Is the CCSD density matrix that of any state? Nitromethane (CH₃NO₂) with C–N at 2.5 Å, (8e, 8o)

The model geometry is Cs, with these bond lengths in Å: C–N 1.49; each N–O 1.21; C–H1, C–H3 1.09; C–H2 1.09. Angles: O1–N–C 117°, H2–C–N 107°, H1–C–N 108°. Dihedrals: H2–C–N–O1 −89°, H1–C–N–O1 30°, H3–C–N–O1 152°. From there C–N is set to 2.5 Å, the pieces moving rigidly. H is the Coulomb Hamiltonian of 8 electrons in the 8 natural orbitals of a ¹A′ CASSCF/def2-SVP solution, with 12 inner orbitals (8 a′, 4 a″) kept full. This finite model is defined by its integrals in double precision, and its lower bounds say nothing about the continuum.

Orbitals (Cs labels; main atomic weights):
1 (a′): π(N–O); O 2p 48%, N 2p 37%
2 (a″): σ(N–O); O 2p 59%, N 2p 39%
3 (a″): nonbonding; O 2p 99%
4 (a′): σ(C–N); C 2p 38%, N 2p 29%, O 2p 18%
5 (a′): σ*(C–N); C 2p 50%, N 2p 19%, O 2p 15%
6 (a′): π*(N–O); O 2p 51%, N 2p 45%
7 (a″): σ*(N–O); N 2p 46%, O 2p 33%
8 (a′): σ*(N–O); O 2p 34%, N 2s 26%, N 2p 20%, non-valence 12%

The determinant Φ with occupations |22220000⟩ lies at −243.3062 hartree. E is H's lowest singlet eigenvalue, in millihartree (mEh) from there, and −E will be called the correlation energy. Which positivity conditions do the CCSD moments break, and does that take the CCSD energy below E?

Energy bounds are rounded outwards (lower ones down, upper ones up), and the Hartree–Fock, MP2, CCSD and CCSD(T) energies towards E. The bounds' gaps, and the percentages that follow, come from the printed numbers.

⟨H⟩ is linear in the one- and two-electron density matrices (the moments), so its minimum under conditions that every state obeys is a lower bound, here certified in interval arithmetic. The minimizing moments are called the optimum. With annihilators a, occupations n = a†a and their total N, ⟨B†B⟩ ≥ 0 for any linear combination B of monomials aa (D), a†a† (Q) or a†a (G). For aaa (T1) or a†aa (T2), the three-electron terms cancel in ⟨B†B + BB†⟩ ≥ 0. The moments are spin-invariant, and obey the sum rules ⟨X(N − 8)⟩ = ⟨XS_z⟩ = 0 for X = 1 or a†a.

Full CI (900 ¹A′ functions) gives a state Ψ with the leading weights |22220000⟩ 0.787, |22202000⟩ 0.141, |22020200⟩ 0.028, |21120101⟩ 0.0057, |22002200⟩ 0.0049, |11220110⟩ 0.0046. Ψ proves E ≤ −187.698 and is numerically exact, so a lower bound's gap to that is its own slack. MP2, CCSD (iterated from the CISD amplitudes) and CCSD(T) are floating-point values for the same H, on the restricted Hartree–Fock solution that Φ relaxes to. Its HOMO–LUMO gap is 0.40 hartree. In mEh from Φ, it lies at −5.623, MP2 at −133.864, CCSD at −181.038 and CCSD(T) at −186.881.

The CCSD moments are symmetrized matrix elements between its left (Λ) and right states. They obey the sum rules and give its energy, but since the two states differ, squares need not be positive. Like the optima, they are uncertified. In this selection, n with no arrow counts both spins, and S is an orbital's spin.
rounded mean of | Ψ | CCSD | DQG+T1+T2 | DQG
n₁ | 1.974 | 1.976 | 1.973 | 1.959
n₂ | 1.972 | 1.975 | 1.971 | 1.969
n₃ | 1.914 | 1.925 | 1.912 | 1.887
n₄ | 1.691 | 1.712 | 1.689 | 1.691
n₅ | 0.309 | 0.288 | 0.312 | 0.326
n₆ | 0.103 | 0.090 | 0.105 | 0.115
n₇ | 0.020 | 0.018 | 0.020 | 0.027
n₈ | 0.018 | 0.017 | 0.019 | 0.026
a†₅↑a†₅↓a₄↓a₄↑ | −0.354 | −0.347 | −0.354 | −0.352
a†₆↑a†₆↓a₃↓a₃↑ | −0.177 | −0.169 | −0.178 | −0.195
a†₆↑a†₆↓a₁↓a₁↑ | −0.060 | −0.058 | −0.060 | −0.081
S₃·S₆ | −0.010 | −0.009 | −0.009 | −0.011
S₂·S₈ | −0.005 | −0.005 | −0.005 | −0.005

An eigenvalue is the least value of a condition's mean square over B with coefficients of norm 1. For the CCSD moments:
condition | eigenvalue | its operator B
D | −0.00023 | 0.54 a₈↓a₅↑ − 0.54 a₈↑a₅↓ − 0.35 a₅↓a₅↑ − 0.33 a₇↓a₇↑ − 0.20 a₈↓a₈↑ + …
Q | −0.00023 | 0.64 a†₃↑a†₃↓ + 0.46 a†₁↑a†₄↓ − 0.46 a†₁↓a†₄↑ − 0.31 a†₄↑a†₄↓ − 0.13 a†₅↑a†₅↓ + …
G | −0.00040 | 0.37 a†₁↑a₆↑ + 0.37 a†₁↓a₆↓ − 0.34 a†₄↑a₈↑ − 0.34 a†₄↓a₈↓ + 0.29 a†₄↑a₅↑ + …
T1 | −0.00004 | 0.52 a₆↓a₆↑a₃↑ − 0.31 a₇↑a₂↓a₂↑ − 0.30 a₅↑a₄↓a₂↑ + 0.27 a₈↑a₄↓a₂↑ + 0.26 a₆↑a₅↓a₃↑ + …
T2 | −0.0025 | 0.49 n₅↑a₄↑ + 0.46 n₅↓a₄↑ − 0.45 a†₄↓a₅↓a₅↑ − 0.33 n₄↓a₄↑ + 0.16 a†₆↑a₇↑a₃↑ + …

CCSD violates D, for example on orbitals 5 [σ*(C–N)], 6 [π*(N–O)] and 8 [σ*(N–O)]. Take B₁ = a₈↑a₆↑ and B₂ = a₆↑a₅↑.
rounded mean of | Ψ | CCSD
B₁†B₁ = n₆↑n₈↑ | 0.00224 | 0.00153
B₂†B₂ = n₅↑n₆↑ | 0.00845 | 0.00036
B₁†B₂ = −n₆↑a†₈↑a₅↑ | −0.00095 | −0.00080
In the last column the cross term's size exceeds the Cauchy–Schwarz limit √(0.00153×0.00036) = 0.00074. For B = B₁ + 2B₂, ⟨B†B⟩ = 0.00153 + 4×0.00036 − 4×0.00080 = −0.00023, against 0.03224 in Ψ.

CCSD violates Q, for example on orbitals 2 [σ(N–O)], 4 [σ(C–N)], 5 [σ*(C–N)] and 7 [σ*(N–O)]. Take B₁ = a†₅↑a†₇↑ and B₂ = a†₂↑a†₄↑.
rounded mean of | Ψ | CCSD
B₁†B₁ = (1−n₅↑)(1−n₇↑) = 1 − n₅↑ − n₇↑ + n₅↑n₇↑ | 0.837087 | 0.847414
B₂†B₂ = (1−n₂↑)(1−n₄↑) = 1 − n₂↑ − n₄↑ + n₂↑n₄↑ | 0.002031 | 0.000129
B₁†B₂ = a₇↑a₅↑a†₂↑a†₄↑ = a†₂↑a†₄↑a₇↑a₅↑ | 0.010305 | 0.010994
In the last column the cross term's size exceeds the Cauchy–Schwarz limit √(0.847414×0.000129) = 0.010455. For B = B₁ − 65B₂, ⟨B†B⟩ = 0.847414 + 4225×0.000129 − 130×0.010994 = −0.036781, against 8.078412 in Ψ.

CCSD violates G, for example on orbitals 3 [nonbonding], 5 [σ*(C–N)] and 8 [σ*(N–O)]. Take B₁ = a†₃↑a₈↓ and B₂ = a†₃↑a₅↓.
rounded mean of | Ψ | CCSD
B₁†B₁ = (1−n₃↑)n₈↓ = n₈↓ − n₃↑n₈↓ | 0.003062 | 0.002605
B₂†B₂ = (1−n₃↑)n₅↓ = n₅↓ − n₃↑n₅↓ | 0.007618 | 0.000793
B₁†B₂ = (1 − n₃↑)a†₈↓a₅↓ | 0.001645 | 0.001475
In the last column the cross term's size exceeds the Cauchy–Schwarz limit √(0.002605×0.000793) = 0.001437. For B = B₁ − 2B₂, ⟨B†B⟩ = 0.002605 + 4×0.000793 − 4×0.001475 = −0.000123, against 0.026954 in Ψ.

The lower bounds L are:
conditions | L | gap over −E | seconds
DQ | −789.408 | 321% | 0.1
DQG | −212.016 | 13% | 0.2
DQG+T1 | −196.850 | 4.9% | 0.5
DQG+T1+T2 | −188.796 | 0.58% | 4.3
Each comes with an identity ⟨H⟩ − L = a sum of squares, which holds for any moments that obey the sum rules. Split by condition, the certificates found give, in mEh:
certificate | moments | D | Q | G | T1 | T2 | rounding | ⟨H⟩ − L
DQ | Ψ | 274.946 | 326.764 | – | – | – | 0.000 | 601.710
DQ | CCSD | 276.382 | 331.988 | – | – | – | 0.000 | 608.370
DQG | Ψ | 3.561 | 3.460 | 17.296 | – | – | 0.001 | 24.318
DQG | CCSD | 3.572 | 3.655 | 23.751 | – | – | 0.000 | 30.978
DQG+T1 | Ψ | 0.490 | 0.308 | 3.553 | 4.801 | – | 0.000 | 9.152
DQG+T1 | CCSD | 0.478 | 0.405 | 9.296 | 5.633 | – | 0.000 | 15.812
DQG+T1+T2 | Ψ | 0.015 | 0.016 | 0.337 | 0.000 | 0.729 | 0.001 | 1.098
DQG+T1+T2 | CCSD | 0.111 | 0.040 | 1.485 | 0.000 | 6.121 | 0.001 | 7.758

CCSD is at least 6.660 mEh above E (about 3.5% of −E), although no state has its moments. CCSD(T) is at least 0.817 mEh above E (about 0.44% of −E). MP2 is at least 53.834 mEh above E (about 29% of −E).